Eleven strictly correlated electrons in a dome-shaped cloud with a dome-shaped core

In continuous three-dimensional space, eleven electrons have a density ρ that is the sum of a part ∝ (1 − r²/4)^(3/2) for r < 2, holding 8, and a part ∝ (1 − r²/36)³ for r < 6, holding 3. Pairs at distance d repel with w = 1/d. V is the least mean repulsion of any plan, a joint distribution of the 11 positions with density ρ.

Bounds on V are rounded outwards (lower ones down, upper ones up), and percentages come from the printed numbers unless stated otherwise.

A first bound uses only ∫r²ρ = 8·1.5 + 3·(108/11) = 456/11. As Σ_{i<j} d² = 11Σ|r_i|² − |Σr_i|², the mean d² of the 55 pairs is at most (1/5)·(456/11) ≈ 8.29, and since w is falling and convex in d², V is at least 55 times w at that d²: V ≥ 19.1.

Upper bounds. The mean number N(r) within r is 1, 2, … at r = 0.683, 0.883, 1.04, 1.17, 1.30, 1.42, 1.56, 1.74, 2.47, 3.45. Cut ρ into 2200 thin shells of equal weight, deal them into 200 equally likely configurations, optimize each one's angles and rotate it at random. Placing electrons at N(r) = t, 1 + t, 2 + t, … for 0 < t < 1 gives V ≤ 26.155, the zigzag t, 2 − t, 2 + t, 4 − t, 4 + t, … gives 26.095, and annealing the deal gives 26.083 (7 s).

Lower bounds. Suppose w ≥ g = u(r) + u(r′) + Σ_{l≤L} K_l(r, r′) P_l(cos θ) at all radii and mutual angles θ, where each kernel K_l is positive semidefinite. Summed over all pairs and self-pairs, its term is a sum of squared multipole moments, which average at least those of ρ (zero for l > 0). So V ≥ 10∫ρu + ½∬ρρK₀ − ½Σ∫ρK_l(r, r). A semidefinite program finds g in 20 radial splines, and interval arithmetic checks it everywhere, lowering it slightly where needed. Gaps to the best plan are relative to its repulsion:
L | unknowns | V ≥ | gap | time | g at r = r′ = 1.4
0 | 210 | 19.541 | 25% | 5 s | 0.357
1 | 420 | 24.958 | 4.3% | 7 s | 0.501 + 0.201 cos θ
2 | 630 | 25.815 | 1.0% | 7 s | 0.544 + 0.267 cos θ + 0.080 P₂
3 | 840 | 26.021 | 0.24% | 9 s | 0.569 + 0.313 cos θ + 0.132 P₂ + 0.034 P₃
4 | 1050 | no gain | 0.24% | 12 s | 0.569 + 0.313 cos θ + 0.131 P₂ + 0.034 P₃
Terms of g under 0.0005 in size are left out.

So 26.021 ≤ V ≤ 26.083. What follows is uncertified. In the best plan, multipole fluctuations account for 5% of the unrounded gap (l = 1), 10% (l = 2) and 4% (l = 3). The rest is any other l, w − g on the plan's pairs, and discretization.

The bound's derivative approximates the Kantorovich potential v = δV/δρ; a trap −v would balance the repulsion. The last three columns are averages over the best plan, for an electron at r and for the count within r:
r | N(r) | ρ | v − v(4.5) | r² × outward force | distance to nearest neighbour | count's variance
0.39 | 0.20 | 0.79 | 5.13 | 0.18 | 1.1 | 0.16
0.57 | 0.60 | 0.74 | 4.89 | 0.54 | 1.2 | 0.24
0.83 | 1.70 | 0.63 | 4.41 | 1.42 | 1.2 | 0.24
1 | 2.75 | 0.55 | 4.05 | 2.15 | 1.2 | 0.50
1.2 | 4.24 | 0.43 | 3.62 | 3.08 | 1.3 | 0.86
1.3 | 5.03 | 0.37 | 3.41 | 3.53 | 1.3 | 0.78
1.4 | 5.82 | 0.31 | 3.20 | 3.98 | 1.3 | 0.47
1.6 | 7.24 | 0.19 | 2.81 | 4.81 | 1.4 | 1.08
1.8 | 8.21 | 0.084 | 2.43 | 5.52 | 1.6 | 0.37
2.8 | 9.33 | 0.010 | 1.13 | 7.70 | 2.3 | 0.26
3.9 | 10.40 | 0.0042 | 0.306 | 8.78 | 3.1 | 0.25
4.5 | 10.78 | 0.0018 | 0 | 9.12 | 3.7 | 0.17

How closely the rounded series for g follow w at r = r′ = 1.4:
θ | w | L = 1 | L = 2 | L = 3
15° | 2.736 | 0.695 | 0.874 | 1.017
30° | 1.380 | 0.675 | 0.825 | 0.934
45° | 0.933 | 0.643 | 0.753 | 0.817
60° | 0.714 | 0.602 | 0.668 | 0.694
75° | 0.587 | 0.553 | 0.581 | 0.586
90° | 0.505 | 0.501 | 0.504 | 0.503
105° | 0.450 | 0.449 | 0.443 | 0.447
120° | 0.412 | 0.401 | 0.401 | 0.411
150° | 0.370 | 0.327 | 0.363 | 0.369
180° | 0.357 | 0.300 | 0.357 | 0.354

Each program's dual is a relaxed pair distribution. In any plan 11 + 2⟨Σ_{i<j} P_l(cos θ)⟩ is a mean square, but these distributions need to keep it nonnegative only for l ≤ L:
l | L = 1 | L = 2 | L = 3 | plan
1 | 0.3 | 0.04 | 0.1 | 0.1
2 | −40 | 2.2 | 1.6 | 1.6
3 | 25 | −28 | 3 | 2.5
4 | 44 | 53 | 10 | 6
5 | −5 | −1.4 | 32 | 31
6 | −10 | 27 | 10 | 12

Some of the plan's configurations, as radii and angles from the outermost, with their repulsion before rounding:
4.2 at 0°, 3.5 at 115°, 1.5 at 79°, 1.5 at 78°, 1.4 at 144°, 1.4 at 143°, 1.3 at 75°, 1.3 at 74°, 0.98 at 4°, 0.89 at 107°, 0.31 at 115°: repulsion 26.0
3.9 at 0°, 3.2 at 104°, 1.7 at 86°, 1.6 at 151°, 1.5 at 79°, 1.4 at 137°, 1.3 at 77°, 1.2 at 65°, 0.90 at 9°, 0.78 at 105°, 0.45 at 121°: repulsion 26.1
4.7 at 0°, 2.3 at 158°, 2.2 at 82°, 1.7 at 100°, 1.7 at 87°, 1.3 at 44°, 1.1 at 123°, 1.0 at 131°, 0.97 at 55°, 0.86 at 45°, 0.54 at 121°: repulsion 26.1
4.2 at 0°, 2.7 at 168°, 2.0 at 75°, 1.8 at 95°, 1.7 at 99°, 1.3 at 51°, 1.1 at 127°, 0.99 at 124°, 0.94 at 46°, 0.81 at 49°, 0.60 at 129°: repulsion 26.1
4.0 at 0°, 2.8 at 157°, 2.1 at 84°, 1.8 at 83°, 1.6 at 98°, 1.3 at 131°, 1.1 at 44°, 1.1 at 51°, 0.92 at 129°, 0.72 at 54°, 0.66 at 125°: repulsion 26.1